Ground-state conditions that use the Hamiltonian: two C–N π bonds and one lone pair of carbodiimide with its N1–C and C–N3 bonds stretched to 1.40 Å

Carbodiimide (CH₂N₂, SMILES N=C=N, with its heavy atoms numbered from the left), with its N1–C and C–N3 bonds stretched from 1.20 to 1.40 Å. We keep 6 electrons in 5 localized RHF/6-31G* orbitals, and freeze the other 16. Filled in the mean field: 1 = sp(N3), 2 = π(N1–C), 3 = π(C–N3). Empty: 4 = π*(C–N3), 5 = π*(N1–C).

H = Σ h_pq E_pq + ½ Σ (pq|rs)(E_pq E_rs − δ_qr E_ps), where E_pq = a_p†a_q + b_p†b_q, and a and b annihilate up and down electrons. Our bounds are for this finite model, defined by these rounded integrals, with h_pq = h_qp, (pq|rs) = (qp|rs) = (rs|pq) and all others zero. Repulsion integrals under 2 were replaced by their mean field. All energies are in millihartree.
h11 = −2723, h22 = −1936, h33 = −2462, h44 = −2079, h55 = −1929, h12 = −85, h13 = 2, h15 = −136, h23 = 4, h24 = 6, h25 = 170, h34 = 169, h35 = 4, h45 = 1
(11|11) = 703, (11|22) = 226, (11|33) = 510, (11|44) = 406, (11|55) = 345, (22|22) = 522, (22|33) = 259, (22|44) = 365, (22|55) = 450, (33|33) = 522, (33|44) = 450, (33|55) = 365, (44|44) = 508, (44|55) = 452, (55|55) = 508
(12|12) = 8, (13|13) = 49, (14|14) = 26, (15|15) = 56, (23|23) = 2, (24|24) = 9, (25|25) = 126, (34|34) = 126, (35|35) = 9, (45|45) = 20
(11|12) = 3, (11|14) = −3, (11|15) = 125, (11|24) = −2, (11|25) = −59, (11|34) = −130, (11|35) = −3, (22|12) = −11, (22|14) = 2, (22|15) = −54, (22|24) = 2, (22|25) = 77, (22|34) = 69, (22|35) = 2, (33|12) = 15, (33|15) = 49, (33|24) = −2, (33|25) = −69, (33|34) = −77, (33|35) = −2, (44|12) = 17, (44|15) = −5, (44|25) = −64, (44|34) = 34, (55|12) = 14, (55|15) = −37, (55|25) = −34, (55|34) = 64
(12|15) = −6, (12|25) = −28, (12|34) = 9, (13|14) = −33, (13|23) = 2, (13|24) = 2, (13|35) = 7, (13|45) = −12, (14|24) = 2, (14|35) = −9, (14|45) = 2, (15|34) = −62, (23|24) = 3, (23|35) = −3, (23|45) = −5, (24|25) = 2, (24|35) = −5, (24|45) = −7, (25|34) = −15, (34|35) = 2, (35|45) = 7

We want to raise a lower bound on the energy E of the lowest singlet by using that it is an eigenstate, and not just any state. The variational 2-RDM (two-electron reduced density matrix) lower bound, or bootstrap, is a semidefinite program. Its unknowns are the one- and two-body moments (expectation values), and it minimizes ⟨H⟩ under conditions that the true state meets. The moments that it finds, the minimizer, need not be those of any state. They can be taken real, and averaged over spin rotations. They obey the sum rules ⟨N⟩ = 6, ⟨E_pq N⟩ = 6⟨E_pq⟩ and ⟨S²⟩ = 0, with ⟨b_p†a_q S₊⟩ = 0 since S₊ = Σ a_p†b_p annihilates a singlet. The usual conditions are ⟨O†O⟩ ≥ 0 for every O that removes two electrons (the P condition), adds two (Q) or moves one (G), and each splits into a singlet and a triplet block by the spin of O. We first tried the removal, attachment and spin-flip conditions below on top of P, Q and G, with thresholds just under the exact ones, but together they closed under 1% of the gap. So, to give them more to do, we start with P and G alone. At each step we try further conditions, going on to larger ones, up to a limit, if none gains much. We shortlist them by their results, and from that list keep the cheapest that gains at least half as much as the best.

For orbital 1, say, α1 = a1†a1, β1 = b1†b1, α1′ = 1 − α1, n1 = E11, m1 = 2 − n1, S1 is its spin, and z1 and s1 project on zero and single occupation. A configuration lists the number of electrons in each orbital. The upper bound comes from a trial state, here the lowest singlet eigenvector, at −8687.183. Its main configurations, with their weights rounded down, are 22200 93.4%, 20202 2.4%, 22020 2.2%, 12111 0.86%, 22110 0.24%, 21201 0.23%. Numbers are computed in floating point unless they are called proved. Proved bounds are rounded outwards. Unproved energies and gains can be off by 1 in their last digit, as we round them so that they add up. Working uses the printed numbers, an expectation value given without working uses the unrounded moments, and a 0 may be a small number rounded.

If O takes the state into sectors whose energies are all at least E + Δ, then ⟨O†[H, O]⟩ ≥ Δ⟨O†O⟩. With O a combination of single annihilators (removal) or creators (attachment), this is a matrix condition on the two-body moments, as in the extended Koopmans theorem. For spin flips, O is a combination of the a_p†b_q, and we add the same inequality for O†, which cancels the three-body terms.

We need proved thresholds Δ. The trial state proves E ≤ −8687.183, and P, Q and G prove these bounds on the neighbouring sectors, all rounded outwards.
Removing an electron gives a doublet, at least −8304.560. So removal energies are at least −8304.560 − (−8687.183) ≥ 382.
Adding an electron gives a doublet, at least −8467.210. So attachment energies are at least −8467.210 − (−8687.183) ≥ 219.
Flipping a spin gives a triplet, at least −8557.344. So spin-flip energies are at least −8557.344 − (−8687.183) ≥ 129.

Step 1. P and G give −8697.500, which leaves a gap of 10.317. We show a few of the moments, rounded, in units of 10⁻⁴. We mostly pick ones that differ a lot from the trial state's, or that a test below depends on.
moment | meaning | trial state | minimizer
m2 | holes in π(N1–C) | 550 | 679
z2 | π(N1–C) empty | 257 | 166
z3 | π(C–N3) empty | 241 | 175
m3n4 | holes in π(C–N3) times electrons in π*(C–N3) | 1085 | 1267
S1·S2 | spin correlation of sp(N3) and π(N1–C) | −3 | −111
S2·S3 | spin correlation of π(N1–C) and π(C–N3) | −4 | −113
E51² | a pair from sp(N3) to π*(N1–C) | −651 | −1765
Against the trial state, the minimizer changes the terms of H that move no electrons by +9.49. Among the others, it saves most on moving a pair from sp(N3) to π*(N1–C) (−6.24), then two electrons from sp(N3) and π(C–N3) to π*(C–N3) and π*(N1–C) (−4.26), then a pair from π(N1–C) to π*(N1–C) (−2.97).
With K = n4 + n5 electrons excited, ⟨K(K − 1)⟩/⟨K⟩ would be 1 for double excitations alone. It is 1.04 in the trial state and 1.42 in the minimizer, whose excitations come in larger bunches.

The largest Δ at which each condition holds in the trial state is 435 for removal, 225 for attachment and 215 for spin flips, and in the minimizer 442, 237 and 30. That leaves out the eigenvectors of the right-hand side's matrix with eigenvalues under 0.0001.

At each step we search separately for broken removal, attachment and spin-flip inequalities, and reserve up to two numbered tests for them in this step, and up to one in each later step, even if other kinds of test promise more. To find the other numbered tests, we scan thousands of simple inequalities at the minimizer, and pick a few that it breaks, favouring short ones with a large estimated gain. For contrast, we sometimes add one that it meets.

(1) This tests the energy of flipping a spin in π(N1–C), with O = a2†b2. We write out the commutator's largest terms, with the moments as plain numbers, and add the others last.
⟨[O†, [H, O]]⟩ = ⟨77 E52m2 + 336 S2·S5 + (224/3) E52E21 + 34 E52n5 + 15 E52E43 + 65 E21 + (64/3) S1·S2 + …⟩ = 77(0.0138) + 336(−0.0023) + (224/3)(0.0087) + 34(0.0124) + 15(0.0255) + 65(0.0043) + (64/3)(−0.0111) + 0.05 ≈ 1.84
⟨O†O + OO†⟩ = ⟨m2 − 2 z2⟩ = 0.0346
With Δ = 129, ⟨[O†, [H, O]]⟩ − Δ⟨O†O + OO†⟩ = 1.84 − 129(0.0346) ≈ −2.62, which is impossible. The trial state gives 0.79. Mixing in 2.62/3.41 ≈ 77% of the trial state would repair it, so alone it can close at most that much of the gap.

(2) X = α3′ + β3′ − α4 takes integer values, so X(X − 1) ≥ 0.
⟨½X(X − 1)⟩ = ⟨α4 + α3′β3′ − α3′α4 − β3′α4⟩ = 411 + 175 − 349 − 284 = −47, which is impossible. The trial state gives 3.8.

Erdahl's T1 condition is ⟨O†O + OO†⟩ ≥ 0 for any sum O of products of three annihilators. The three-body terms cancel. Three sets in braces give the orbitals for each of O's three factors. We can ask that a few orbitals have a positive reduced density matrix, with only the electron numbers and spins that the other orbitals can complete. Its higher moments are new unknowns, shared with any other condition on those orbitals.
A condition's cost is its number of Lagrange multipliers: one for an equation or inequality, and r(r + 1)/2 for each spin block with r rows, which makes 1000 for P, Q and G. Its least eigenvalue is that of its matrix at the current minimizer, in the moments' units, with a row for each distinct product of operators. Its gain is the rise in the bound when we add it and solve again. A density matrix has a row for each allowed state. Higher moments are chosen to make the least eigenvalue as large as possible, even where kept conditions share them.
To search for good orbitals for a type of condition, we estimate the gains of many choices, solve with up to three of the most promising, and list the best. Other candidates may just take the orbitals of a numbered test. In all we solve with 13 conditions, and list 10.
condition | cost | least eigenvalue | gain
(1) alone | 1 | – | 0.285
density matrix of {1,5} | 15 | −32 | 1.975
density matrix of {3,4} | 15 | −23 | 0.546
removal energies ≥ 382 | 15 | – | 0.000
attachment energies ≥ 219 | 15 | – | 0.000
(2) for every choice of orbitals | 20 | – | 0.319
T1 on {1,3}{1,3}{4,5} | 39 | −85 | 0.782
triplet Q | 55 | −37 | 0.713
singlet Q | 120 | −455 | 5.955
spin-flip energies ≥ 129 | 325 | – | 0.463
We keep singlet Q, and the gap falls to 4.362.

Step 2.
moment | meaning | trial state | minimizer
m2n4 | holes in π(N1–C) times electrons in π*(C–N3) | 47 | 626
m3n4 | holes in π(C–N3) times electrons in π*(C–N3) | 1085 | 1216
n4n5 | electrons in π*(C–N3) times electrons in π*(N1–C) | 153 | 628
S3·S4 | spin correlation of π(C–N3) and π*(C–N3) | −84 | −95
E51E43 | electrons from sp(N3) to π*(N1–C) and from π(C–N3) to π*(C–N3) | 1750 | 2185
⟨K(K − 1)⟩/⟨K⟩ is 1.70, against 1.04 in the trial state.

(3) An orbital that is empty or doubly occupied acts as a spin ½ (Anderson's pseudospin), which adding a pair flips. W = ¼[(n1 − 1)(n2 − 1) + (E12² + E21²)] is a product of the pseudospins of sp(N3) and π(N1–C). It is ¼ or −¾ if neither is singly occupied, and otherwise 0. So W ≤ ¼(1 − s1).
⟨¼(1 − s1) − W⟩ = ⟨¼ m2 + ½ z1 − ¼ m1m2 − ½ E21²⟩ = ¼(602) + ½(26) − ¼(274) − ½(136) = 27, so it holds. The trial state gives 91.

(4) This tests the spins and occupations of π(C–N3) and π*(C–N3) with the Q operators u = a3†b4† and v = b3†a4†.
⟨u†u⟩ = ⟨α3′β4′⟩ = ⟨α3′ − α3′β4⟩ = 321 − 272 = 49
⟨v†v⟩ = ⟨β3′α4′⟩ = ⟨β3′ − β3′α4⟩ = 321 − 272 = 49
⟨u†v⟩ = ⟨−a3†b4†b3a4⟩ = −63
For O = u + v, ⟨O†O⟩ = 49 + 49 + 2(−63) = −28, which is impossible. The trial state gives 6. So alone it can close at most 28/34 ≈ 82% of the gap.

The stability condition is ⟨[O†, [H, O]]⟩ ≥ 0 for every combination O of the E_pq, which keeps N and S and so can't lower the energy.
We solve with 12 conditions, and list 9.
condition | cost | least eigenvalue | gain
(3) alone | 1 | – | 0.000
(4) alone | 1 | – | 0.382
attachment energies ≥ 219 | 15 | – | 0.000
removal energies ≥ 382 | 15 | – | 0.000
density matrix of {1,5} | 15 | −4.4 | 0.385
triplet Q | 55 | −41 | 2.928
T1 on {2}{3,4}{1,2,5} | 65 | −77 | 2.364
spin-flip energies ≥ 129 | 325 | – | 0.000
stability condition | 325 | – | 0.000
The last addition has raised the gain of triplet Q from 0.713 to 2.928. We keep triplet Q, and the gap falls to 1.434.

Step 3.
moment | meaning | trial state | minimizer
m2m3 | holes in π(N1–C) times holes in π(C–N3) | 44 | 133
m2n4 | holes in π(N1–C) times electrons in π*(C–N3) | 47 | 164
m3n4 | holes in π(C–N3) times electrons in π*(C–N3) | 1085 | 1173
E31² | a pair from sp(N3) to π(C–N3) | 54 | 87
E43² | a pair from π(C–N3) to π*(C–N3) | −2978 | −3081
⟨K(K − 1)⟩/⟨K⟩ is 1.22, against 1.04 in the trial state.

(5) This tests the amplitude for moving a pair from sp(N3) to π(C–N3) with the T1 operators u = a3b3a4 and v = a1b1a4, writing (u,v) for ⟨u†v + vu†⟩.
(u,u) = ⟨α3β3α4 + α3′β3′α4′⟩ = ⟨α4 + α3′β3′ − α3′α4 − β3′α4⟩ = 328 + 253 − 317 − 269 = −5, which is already impossible
(v,v) = ⟨α1β1α4 + α1′β1′α4′⟩ = ⟨α4 + α1′β1′ − α1′α4 − β1′α4⟩ = 328 + 28 − 30 − 37 = 289
(u,v) = ⟨a3†b3†b1a1⟩ = 43
For O = 6u − v, (O,O) = 36(−5) + 289 − 12(43) = −407, which is impossible. The trial state gives 73.

T2 is like T1, but for products of a creator followed by two annihilators. Braces limit O to some orbitals. Doublet or quartet limits O to that spin.
We solve with 18 conditions, and list 12.
condition | cost | least eigenvalue | gain
(5) with any coefficients | 3 | −12 | 0.117
T1 on {4}{1,3}{1,3} | 11 | −12 | 0.119
density matrix of {3,4} | 15 | −1.8 | 0.027
removal energies ≥ 382 | 15 | – | 0.000
attachment energies ≥ 219 | 15 | – | 0.000
T1 on {4}{2,3}{2,3,4} | 22 | −11 | 0.059
T1 on {3}{4,5}{2,3,4} | 51 | −14 | 0.144
T1 on {2}{3,4}{1,2,5} | 65 | −15 | 0.087
quartet T2 on {1,2,5}†{1,4,5}{3,4,5} | 171 | −11 | 0.351
density matrices of {1,2,5} and {1,3,4} | 182 | −1.5 | 0.365
T1 on {1,2,3,4} | 220 | −16 | 0.174
spin-flip energies ≥ 129 | 325 | – | 0.000
The last addition has cut the gain of T1 on {2}{3,4}{1,2,5} from 2.364 to 0.087. We keep quartet T2 on {1,2,5}†{1,4,5}{3,4,5}, and the gap falls to 1.083.

Step 4.
moment | meaning | trial state | minimizer
m2n4 | holes in π(N1–C) times electrons in π*(C–N3) | 47 | 156
m3n4 | holes in π(C–N3) times electrons in π*(C–N3) | 1085 | 1142
n4n5 | electrons in π*(C–N3) times electrons in π*(N1–C) | 153 | 255
E43² | a pair from π(C–N3) to π*(C–N3) | −2978 | −3049
E51² | a pair from sp(N3) to π*(N1–C) | −651 | −747
Against the trial state, the minimizer changes the terms of H that move no electrons by +1.96. Among the others, it saves most on moving a pair from π(C–N3) to π*(C–N3) (−0.90), then a pair from sp(N3) to π*(N1–C) (−0.54), then two electrons from π(N1–C) and π(C–N3) to π*(C–N3) and π*(N1–C) (−0.48).
⟨K(K − 1)⟩/⟨K⟩ is 1.20, against 1.04 in the trial state.

(6) This tests the amplitude for moving two electrons from π(N1–C) and π*(C–N3) to π(C–N3) and π*(N1–C) with the T1 operators u = b2a3a4, v = a2a3b4, w = a2b3a4 and x = a3b3a5.
(u,u) = ⟨β2α3α4 + β2′α3′α4′⟩ = ⟨α4 + β2′α3′ − β2′α4 − α3′α4⟩ = 325 + 30 − 40 − 313 = 2
(v,v) = ⟨α2α3β4 + α2′α3′β4′⟩ = ⟨β4 + α2′α3′ − α2′β4 − α3′β4⟩ = 325 + 28 − 40 − 258 = 55
(w,w) = ⟨α2β3α4 + α2′β3′α4′⟩ = ⟨α4 + α2′β3′ − α2′α4 − β3′α4⟩ = 325 + 30 − 38 − 258 = 59
(x,x) = ⟨α3β3α5 + α3′β3′α5′⟩ = ⟨α5 + α3′β3′ − α3′α5 − β3′α5⟩ = 343 + 253 − 50 − 58 = 488
(u,v) = ⟨−a2†b4†b2a4⟩ = 3
(u,w) = ⟨−a2†b3†b2a3⟩ = −3
(u,x) = ⟨−a5†b3†b2a4⟩ = −62
(v,w) = ⟨−a3†b4†b3a4⟩ = −56
(v,x) = ⟨a5†b3†b4a2⟩ = 1
(w,x) = ⟨a3†a5†a4a2⟩ = 61
For O = 6u − 3v − 3w + x, (O,O) = 36(2) + 9(55) + 9(59) + 488 − 36(3) − 36(−3) + 12(−62) + 18(−56) − 6(1) − 6(61) = −538, which is impossible. The trial state gives 265.

T2′ extends T2 by letting each of its two squares add its own single annihilators, on any of the same orbitals, to O.
We solve with 19 conditions, and list 12. From a long list like this one we also drop some at random, but never the best of all.
condition | cost | least eigenvalue | gain
attachment energies ≥ 219 | 15 | – | 0.000
removal energies ≥ 382 | 15 | – | 0.000
T1 on {3}{2,3}{4,5} | 24 | −10 | 0.066
density matrix of {1,2,5} | 91 | −1.1 | 0.201
density matrices of {1,2,5} and {1,3,4} | 182 | −1.1 | 0.261
T1 on {2,3,4,5} | 220 | −11 | 0.145
T1 on {1,2,4,5} | 220 | −9.8 | 0.194
spin-flip energies ≥ 129 | 325 | – | 0.000
density matrices of {1,2,5}, {2,3,4}, {2,4,5} and {3,4,5} | 364 | −1.7 | 0.347
T1 on {3,5}{1,2,4}{1,2,3,4,5} | 510 | −17 | 0.270
all of T1 | 875 | −25 | 0.587
T2′ on {1,2,3,4}†{2,3}{4,5} | 1039 | −15 | 0.288
We keep the density matrices of {1,2,5}, {2,3,4}, {2,4,5} and {3,4,5}, and the gap falls to 0.736.

Step 5.
moment | meaning | trial state | minimizer
n4 | electrons in π*(C–N3) | 611 | 634
m2n4 | holes in π(N1–C) times electrons in π*(C–N3) | 47 | 70
m3n4 | holes in π(C–N3) times electrons in π*(C–N3) | 1085 | 1120
E32E54 | electrons from π(N1–C) to π(C–N3) and from π*(C–N3) to π*(N1–C) | 160 | 245
E42E53 | electrons from π(N1–C) to π*(C–N3) and from π(C–N3) to π*(N1–C) | 282 | 446

(7) This tests the amplitude for moving two electrons from π(N1–C) and π*(C–N3) to π(C–N3) and π*(N1–C) with the T1 operators u = a3a4b5, v = b3a4a5, w = a3b4a5 and x = a2a4b4.
(u,u) = ⟨α3α4β5 + α3′α4′β5′⟩ = ⟨α3′ − α3′α4 − α3′β5 + α4β5⟩ = 7
(v,v) = ⟨β3α4α5 + β3′α4′α5′⟩ = ⟨β3′ − β3′α4 − β3′α5 + α4α5⟩ = 51
(w,w) = ⟨α3β4α5 + α3′β4′α5′⟩ = ⟨α3′ − α3′β4 − α3′α5 + β4α5⟩ = 72
(x,x) = ⟨α2α4β4 + α2′α4′β4′⟩ = ⟨α2′ − α2′α4 − α2′β4 + α4β4⟩ = 498
(u,v) = ⟨−a3†b5†b3a5⟩ = 8
(u,w) = ⟨−a4†b5†b4a5⟩ = −13
(u,x) = ⟨a3†b5†b4a2⟩ = 62
(v,w) = ⟨−a3†b4†b3a4⟩ = −57
(v,x) = ⟨−a5†b3†b4a2⟩ = −2
(w,x) = ⟨−a3†a5†a4a2⟩ = −60
For O = 7u − 4v − 3w − x, (O,O) = 49(7) + 16(51) + 9(72) + 498 − 56(8) − 42(−13) − 14(62) + 24(−57) + 8(−2) + 6(−60) = −209, which is impossible. The trial state gives 138. So alone it can close at most 209/347 ≈ 60% of the gap.

We solve with 8 conditions, and list 7.
condition | cost | least eigenvalue | gain
(7) alone | 1 | – | 0.022
removal energies ≥ 382 | 15 | – | 0.000
attachment energies ≥ 219 | 15 | – | 0.000
T1 on {2,3,4,5} | 220 | −6.7 | 0.076
spin-flip energies ≥ 129 | 325 | – | 0.000
density matrix of {2,3,4,5} | 475 | −0.97 | 0.348
all of T1 | 875 | −10 | 0.306
We keep the density matrix of {2,3,4,5}, and the gap falls to 0.388.

How much does the threshold matter? The least spin-flip energy, from the sectors' lowest eigenvalues, is 214.5. We impose the spin-flip condition with several thresholds, valid or not.
Δ | bound at the start | with our other additions
79 | −8697.308 | −8687.571
129 | −8697.037 | −8687.571
219 | −8696.135 | −8687.372
264 | over 100 above the trial state | over 100 above the trial state
314 | over 100 above the trial state | over 100 above the trial state
From Δ = 264 on, a result lies above the trial state's −8687.183. So a threshold that is only guessed can give a false bound.

Our five additions cost 1185. Leaving out each addition in turn would lose 1.154, 0.021, 0.100, 0.013 and 0.348. For comparison, P, Q and G leave 1.434 alone, or 0.016 with all of T2′.

For the conditions that we kept, the Lagrange multipliers write H as a constant plus terms with nonnegative expectation values (a sum-of-squares certificate, too long to print). Rounding them and the trial state, checking in exact arithmetic and rounding the result outwards proves −8687.571 ≤ E ≤ −8687.183.
Evaluating the certificate in the trial state shows where the remaining gap is, rounded so as to add up: 0.015 in P, 0.272 in G, 0.028 in singlet Q, 0.008 in triplet Q, 0.039 in quartet T2 on {1,2,5}†{1,4,5}{3,4,5}, 0.013 in the density matrices of {1,2,5}, {2,3,4}, {2,4,5} and {3,4,5} and 0.013 in the density matrix of {2,3,4,5}.